Vibrational levels v = 0 to 8 of ¹³C¹²⁷I

The ²Π state of ¹³C¹²⁷I, not rotating and with electron spin ignored, is modelled in cm⁻¹ on the whole line by

H = −3.216 d²/dx² + V, V = 29210y² − 1100y³ + 1800y⁴ + 300y⁵ + 600y⁶, y = 1 − e⁻ˣ < 1.

Here x = 1.5(r − 2.037) for a bond length r in Å, and the reduced mass 11.795 u gives the kinetic coefficient K = 3.216. V was fitted to CCSD(T)/def2-TZVPP energies from 1.79 to 2.44 Å (rms error 0.3 cm⁻¹ about its unrounded minimum) and made to keep a single well outside that range; the rounded numbers define H.

Enclose the eigenvalues E₀ < … < E₈. Could a single Morse curve have these 9 levels? All claims are about this model, not about experiment.

Bounds, including derived ones and any figure marked "at least", are rounded outwards (lower ones down, upper ones up). Unless stated otherwise, widths and differences come from the printed numbers.

A lower bound on E₈ from a trial function needs one on E₉ first. The Morse curve M = 29400(y − 0.0015)² − 16 lies under V, since V − M ≈ 15.93 + 88.2y − 190y² − 1100y³ + 1800y⁴ + 300y⁵ + 600y⁶ is never negative for y ≤ 1 (Sturm's theorem). Its levels, 614.0585(v + ½) − 3.216(v + ½)² − 16, are lower bounds by the min–max principle: E₀ ≥ 290.2, E₁ ≥ 897.8, E₂ ≥ 1499.0, E₃ ≥ 2093.8, E₄ ≥ 2682.1, E₅ ≥ 3264.0, E₆ ≥ 3839.5, E₇ ≥ 4408.5, E₈ ≥ 4971.1 and E₉ ≥ 5527.3.

As trial functions take φ_v = exp(−(95.02 − v)x − 95.7e⁻ˣ) L_v^(190.04 − 2v)(191.4e⁻ˣ), with L a Laguerre polynomial. They are the eigenfunctions of a Morse curve close to 29454(y − 0.00188)², and their mean energies ε and variances σ² are rational. Kato's inequalities, ε − σ²/(β − ε) ≤ E_v ≤ ε + σ²/(ε − α) for E_(v−1) ≤ α < ε < β ≤ E_(v+1), pass each level's best bound so far to its neighbour. Going down, the first step is 4987.3634 − 243.81/(5527.3 − 4987.3634) for E₈. Going up from E₀ ≤ 305.881, the first step is 912.6158 + 107.71/606.7348 for E₁.

v | ε | σ² | lower | upper
0 | 305.8807 | 47.33 | 305.802 | 305.881
1 | 912.6158 | 107.71 | 912.436 | 912.794
2 | 1513.1710 | 123.96 | 1512.962 | 1513.378
3 | 2107.5582 | 115.54 | 2107.361 | 2107.753
4 | 2695.7890 | 99.733 | 2695.617 | 2695.959
5 | 3277.8745 | 91.826 | 3277.715 | 3278.033
6 | 3853.8254 | 105.39 | 3853.640 | 3854.009
7 | 4423.6518 | 152.47 | 4423.381 | 4423.920
8 | 4987.3634 | 243.81 | 4986.911 | 4987.797

Lehmann's method uses all functions at once: if (H − λ)(H − 5527.3) is negative on a j-dimensional space, at least j levels lie between λ and 5527.3, and as at most 9 lie below that, E_(9−j) > λ. Take exp(−(87.02 + k)x − 95.7e⁻ˣ) for k = 0, …, N − 1, which span φ₀ to φ₈ at N = 9. With Ritz values from above, the widths for some of the levels, in parts per million of the fundamental (606.8 cm⁻¹), are as follows. The first row is the table above, and the others are taken before rounding. Only the first row's time includes optimizing the exponents.

functions | E₀ | E₁ | E₄ | E₆ | E₇ | E₈ | time
one each | 130 | 590 | 560 | 610 | 890 | 1500 | 900 ms
N = 9 | <0.001 | <0.001 | 4.3 | 76 | 170 | 620 | 9 ms
N = 13 | <0.001 | <0.001 | <0.001 | 0.0021 | 0.0097 | 3.0 | 10 ms
N = 17 | <0.001 | <0.001 | <0.001 | <0.001 | <0.001 | <0.001 | 20 ms

For v = 2, 3, 4 and 5, ε is provably below E_v (by up to 0.016), so the mean alone would have been a false upper bound. The best of these enclosures for ¹³C¹²⁷I, rounded outwards, are:

v | E_v | E_v − 2E_(v−1) + E_(v−2)
0 | [305.80687, 305.80688] | –
1 | [912.58754, 912.58755] | –
2 | [1513.17182, 1513.17183] | [−6.19641, −6.19637]
3 | [2107.57328, 2107.57329] | [−6.18284, −6.18280]
4 | [2695.80484, 2695.80485] | [−6.16992, −6.16988]
5 | [3277.87878, 3277.87879] | [−6.15764, −6.15760]
6 | [3853.80673, 3853.80674] | [−6.14601, −6.14597]
7 | [4423.59973, 4423.59974] | [−6.13497, −6.13493]
8 | [4987.26819, 4987.26820] | [−6.12456, −6.12452]

A Morse spectrum has equal second differences, so these levels are not one. Extrapolating it from the lowest three gives 28E₂ − 48E₁ + 21E₀ for v = 8. That lies in [4986.55283, 4986.55380], and is too low by at least 0.71 cm⁻¹.

Gaps and ratios use the printed bounds unless stated. Intermediate decimals and uncertified values are each rounded from full precision.